Bose–Hubbard model on the trellis lattice at filling 1/2

Each site of the infinite trellis lattice (the 3.3.3.4.4 tiling, of ladders joined by zigzag bonds) holds any number of bosons, n = b†b. A site has 2 leg bonds, 1 rung bond and 2 zigzag bonds.
H = −Σ_leg K_ij − ¼ Σ_rung K_ij − ½ Σ_zigzag K_ij + Σ u_i, with K_ij = b_i†b_j + h.c. and u = 4n(n − 1).
Bound e, the lowest energy per site at mean density ⟨n⟩ = 1/2.

Bounds and percentage ranges are rounded outwards (lower ends down, upper ends up). Gaps and other percentages come from the printed numbers.

Anderson's bound writes H as a sum of overlapping cluster Hamiltonians h, each at least its lowest level. A chemical potential handles the density: replacing u by v = u + 0.4n shifts e by 0.2. Each h conserves N = Σ n, so small N can be diagonalized (levels at or near the minimum are rounded down, to certified floors). For the tail of large N, h is bounded by a sum of one-site floors, since ±K_ij ≤ n_i + n_j.
A leg bond has h = −K₁₂ + (4/13)(v₁ + v₂). On |1, 1⟩, |2, 0⟩ (symmetrized) it is [16/65, −2; −2, 176/65]. For N = 0…2 the lowest levels are 0, −0.877, −0.871. For whole n the floor is (16/13)n² − (137/65)n ≥ 2n − 214/65 on each end, so h ≥ 2N − 428/65, which is at least −0.5847 from N = 3 on.
A rung bond has 1/4 times the h of a leg bond.
A zigzag bond has 1/2 times the h of a leg bond.
So e ≥ −0.2 − 0.877 + 1/2 × (−0.2193) − 0.4385 ≥ −1.626.

For the star of bonds around a site, let h be 0.55u + 0.75n at the centre, plus the mean of 0.28u + 0.52n − K over its 2 leg neighbours, plus 0.03u + 0.08n − 0.125K for its rung neighbour, plus the mean of 0.14u + 0.27n − 0.5K over its 2 zigzag neighbours. For N = 0…6 the lowest levels are 0, −0.355, −0.465, −0.4672, −0.398, −0.241, 0.023, and none is below 0.387 from there to N = 9. For whole n the floor is 2.2n² − 3.075n ≥ 0.6n − 1.475 on the centre, 0.56n² − 0.8n ≥ 0.6n − 0.84 on each of 2 tips, 0.12n² − 0.165n ≥ 0.6n − 1.215 on one tip and 0.28n² − 0.395n ≥ 0.6n − 0.87 on each of 2 tips, so h ≥ 0.6N − 6.11, which is at least −0.11 from N = 10 on. The stars add up to H with u replaced by u + 1.62n, so e ≥ −0.81 − 0.4672 ≥ −1.278.

Trial states bound e from above. The best Gutzwiller product of one-site states that was found has probabilities P(0), P(1), … ≈ 0.529, 0.442, 0.029, <0.001, … with |⟨b⟩| = 0.65. From its unrounded amplitudes, on-site energy 0.239 and hopping −1.366 give e ≤ −1.127. Products of clusters of 2 sites, holding 1/2 of the leg bonds, give −1.143. Those of 3 sites, holding 2/3 of the leg bonds, give −1.149. Those of 4 sites, holding 3/4 of the leg bonds, give −1.152.

In the table, a cluster's bonds first have equal weights within a class, each with its share of its ends. Then each u, n and bond gets its own weight. The chemical potential is optimized for every entry. Sectors up to the listed N (lower for a row's smaller clusters) are certified one by one, on symmetric states, which hold the lowest level by Perron–Frobenius. A star's rim is the bonds among its tips. Gaps from the reweighted bounds to −1.152 are relative to T = 1.37, the size of the hopping energy in the cluster product.
clusters | sites | N ≤ | states in the largest sector | e ≥ (equal) | e ≥ (reweighted) | gap | seconds
bonds | 2, 2, 2 | 24 | 13 | −1.626 | −1.626 | 35% | 0.2
triangles + rung bonds | 3, 2 | 5 | 12 | −1.405 | −1.394 | 18% | 0.06
4-rings + zigzag bonds | 4, 2 | 6 | 24 | −1.529 | −1.523 | 27% | 0.05
two triangles on one bond + rung bonds | 4, 2 | 6 | 44 | −1.396 | −1.387 | 17% | 0.08
stars | 6 | 9 | 728 | −1.279 | −1.278 | 9.2% | 0.3
stars with their rims | 6 | 9 | 1036 | −1.286 | −1.277 | 9.1% | 0.3

Once averaged over the lattice's symmetries, a state has the same ⟨n⟩, ⟨u⟩ and ⟨K⟩ throughout each class, and reweighting exploits that. The optimum of the equally weighted stars with their rims has these uncertified averages:
part | averages | its best share of the class's u or K
α: 1 site of degree 5 | ⟨n⟩ = 0.50, ⟨u⟩ = 0.180 | 0.52
β: 2 sites of degree 2 | ⟨n⟩ = 0.50, ⟨u⟩ = 0.158 | 0.26
γ: 1 site of degree 1 | ⟨n⟩ = 0.50, ⟨u⟩ = 0.109 | 0.03
δ: 2 sites of degree 3 | ⟨n⟩ = 0.51, ⟨u⟩ = 0.162 | 0.19
2 leg bonds α–β | ⟨K⟩ = 0.90 | 0.93
1 rung bond α–γ | ⟨K⟩ = 0.86 | 1.00
2 zigzag bonds α–δ | ⟨K⟩ = 0.84 | 1.00
2 zigzag bonds β–δ | ⟨K⟩ = 0.86 | <0.01
1 leg bond δ–δ | ⟨K⟩ = 0.94 | 0.07
After reweighting, ⟨u⟩ = 0.172 on sites, ⟨K⟩ = 0.91 on leg bonds, ⟨K⟩ = 0.86 on rung bonds and ⟨K⟩ = 0.87 on zigzag bonds. Leaving the weights of n, of u or of the bonds unoptimized gives −1.282, −1.284 or −1.285. With all weights free, also making equivalent sites agree on every P(n) up to n = 4 adds nothing visible. At the reweighted optimum (−1.277) the 6-site cluster has N = 3, and P(n) ≈ 0.522, 0.457, 0.021, <0.001, … on a site of degree 5, against 0.527, 0.446, 0.027, <0.001, … in the cluster product. Thus −1.277 ≤ e ≤ −1.152, and the Gutzwiller bound is too high by 1.8% to 11% of T.

With the hopping scaled by s, using reweighted stars with their rims:
s | e ≥ | Gutzwiller e ≤ | its largest |⟨b⟩|
1/4 | −0.273 | −0.224 | 0.55
1/2 | −0.584 | −0.492 | 0.59
3/4 | −0.922 | −0.796 | 0.63
5/4 | −1.644 | −1.477 | 0.66
3/2 | −2.020 | −1.839 | 0.67
2 | −2.789 | −2.586 | 0.68
As e is concave in s, the true hopping energy at s = 1 is at least (−2.789 + 1.152)/1 = −1.637 and at most (−1.152 + 0.273)/0.75 = −1.172.